Order of two Bloch levels at k = (1/2, 0) in an oblique lattice with plane group p2

A particle in the infinite continuum has H = −∇² + V, with

V = −0.6 C₁ + 0.5 C₂
C₁ = cos x
C₂ = cos(x + y)

The coordinates are the phases bᵢ·r of the cell's reciprocal basis, so ∇² = ∂x² + 0.5∂x∂y + 1.5∂y², with energies in units of ħ²b₁²/2m. Reciprocal vectors G = (h, j) have integer entries, and |G|² = h² + 0.5hj + 1.5j².

At Bloch vector k = (1/2, 0), sector A is even under (x, y) → (−x, −y). Sector B is odd under (−x, −y). Bound their lowest levels, E_A and E_B, and Δ = E_B − E_A.

Bounds are rounded outwards (lower ones down, upper ones up). Percentages, and bounds on Δ for this V, come from the printed numbers.

Term by term, V ≥ v = −(0.6×1 + 0.5×1) = −1.1.

Sector A has symmetrized waves of kinetic energy 0.25, 1.5, 2, …, of which seven are needed.

function | kinetic energy t | mean square
f₁ = cos(x/2) | 0.25 | 1/2
f₂ = cos(x/2 − y) | 1.5 | 1/2
f₃ = cos(x/2 + y) | 2 | 1/2
f₄ = cos(3x/2) | 2.25 | 1/2
f₅ = cos(3x/2 + y) | 4.5 | 1/2
f₆ = cos(5x/2) | 6.25 | 1/2
f₇ = cos(5x/2 + y) | 9 | 1/2

C₁f₁ = (1/2) f₁ + (1/2) f₄
C₂f₁ = (1/2) f₃ + (1/2) f₅
Vf₁ = −0.3 f₁ + 0.25 f₃ − 0.3 f₄ + 0.25 f₅
C₁f₄ = (1/2) f₁ + (1/2) f₆
C₂f₄ = (1/2) f₂ + (1/2) f₇
Vf₄ = −0.3 f₁ + 0.25 f₂ − 0.3 f₆ + 0.25 f₇

So f₁ has energy θ = 0.25 − 0.3 = −0.05, and squared couplings (after normalization) w₃ = 0.25² = 0.0625, w₄ = 0.3² = 0.09 and w₅ = 0.25² = 0.0625. Orthogonal to f₁ and f₄, H ≥ t + v ≥ 1.5 − 1.1 = 0.4. So E = −0.166 is a lower bound if the Schur complement of H − E on f₁ and f₄ is nonnegative. Each other function lowers that by at most the product of its couplings over t + v − E, which leaves 1/2 × [[a, b], [b, c]], with
a = 0.116 − 0.0625/1.066 − 0.0625/3.566 ≥ 0.0398
c = 2.416 − 0.0625/0.566 − 0.09/5.316 − 0.0625/8.066 ≥ 2.2808
b = −0.3
As a > 0 and ac ≥ b², E_A ≥ −0.166. From above, f₁ + u f₄ has energy (−0.05 − 0.6 u + 2.25 u²)/(1 + u²), and u = 0.13 gives E_A ≤ −0.088.

Sector B starts at t = 0.25, 1.5, 2, …, of which seven are needed.

function | t | mean square
g₁ = sin(x/2) | 0.25 | 1/2
g₂ = sin(x/2 − y) | 1.5 | 1/2
g₃ = sin(x/2 + y) | 2 | 1/2
g₄ = sin(3x/2) | 2.25 | 1/2
g₅ = sin(3x/2 + y) | 4.5 | 1/2
g₆ = sin(5x/2) | 6.25 | 1/2
g₇ = sin(5x/2 + y) | 9 | 1/2

C₁g₁ = −(1/2) g₁ + (1/2) g₄
C₂g₁ = −(1/2) g₃ + (1/2) g₅
Vg₁ = 0.3 g₁ − 0.25 g₃ − 0.3 g₄ + 0.25 g₅
C₁g₄ = (1/2) g₁ + (1/2) g₆
C₂g₄ = (1/2) g₂ + (1/2) g₇
Vg₄ = −0.3 g₁ + 0.25 g₂ − 0.3 g₆ + 0.25 g₇

Here θ = 0.25 + 0.3 = 0.55, and w₃ = 0.25² = 0.0625, w₄ = 0.3² = 0.09 and w₅ = 0.25² = 0.0625. Keeping g₁ and g₄, with E = 0.329 below 1.5 − 1.1:
a = 0.221 − 0.0625/0.571 − 0.0625/3.071 ≥ 0.0911
c = 1.921 − 0.0625/0.071 − 0.09/4.821 − 0.0625/7.571 ≥ 1.0137
b = −0.3
As a > 0 and ac ≥ b², E_B ≥ 0.329. From above, g₁ + u g₄ has energy (0.55 − 0.6 u + 2.25 u²)/(1 + u²), and u = 0.17 gives E_B ≤ 0.499.

So far 0.417 ≤ Δ ≤ 0.665, which already puts A lower. Now let P project on a sector's n functions of least kinetic energy, listed above or not. Ritz's upper bound ignores the rest. Schur's lower bound keeps the couplings to them, but lowers V to −1.1 among them. Aronszajn's lowers W = V + 1.1 ≥ 0 to WP(PWP)⁻¹PW, and also bounds the second level, which Temple's inequality needs.

sector | n | Ritz (upper) | Schur | Aronszajn | Temple | (upper − best lower)/splitting | time
A | 1 | −0.05 | −0.20 | −0.18 | −0.53 | 22% | 3 ms
A | 3 | −0.080 | −0.176 | −0.161 | −0.224 | 14% | 3 ms
A | 7 | −0.13771 | −0.13850 | −0.13846 | −0.14164 | 0.13% | 4 ms
A | 16 | −0.138369 | −0.138390 | −0.138390 | −0.138571 | 0.0036% | 3 ms
A | 36 | −0.13838821 | −0.13838822 | −0.13838822 | −0.13838828 | 1.7×10⁻⁶% | 5 ms
B | 1 | 0.55 | 0.31 | 0.34 | no bound | 36% | 3 ms
B | 3 | 0.51 | 0.36 | 0.38 | 0.29 | 22% | 3 ms
B | 7 | 0.4419 | 0.4404 | 0.4404 | 0.4314 | 0.26% | 3 ms
B | 16 | 0.440656 | 0.440645 | 0.440645 | 0.440490 | 0.0019% | 3 ms

Hence 0.57903321 ≤ Δ ≤ 0.57904422, and A is lower. Among all the levels at this k (uncertified), E_A is band 1 and E_B is band 2.

First-order perturbation theory gives Δ = 0.6. Second order gives −0.05 − 0.0625/1.75 − 0.09/2 − 0.0625/4.25 ≈ −0.1454 for A, which is provably too low, by about 1.2% of |Δ|. For B it gives 0.55 − 0.0625/1.75 − 0.09/2 − 0.0625/4.25 ≈ 0.4546, which is provably too high, by about 2.4% of |Δ|.

By Hellmann–Feynman, ⟨C⟩ is a level's slope in that term's amplitude. The means in the converged states are uncertified, and the last column is proved.

term | mean in f₁ | in state A | in g₁ | in state B | Δ without the term
C₁ | 1/2 | 0.62 | −1/2 | −0.29 | [−0.000001, 0.000001]
C₂ | 0 | −0.19 | 0 | −0.22 | [0.586, 0.587]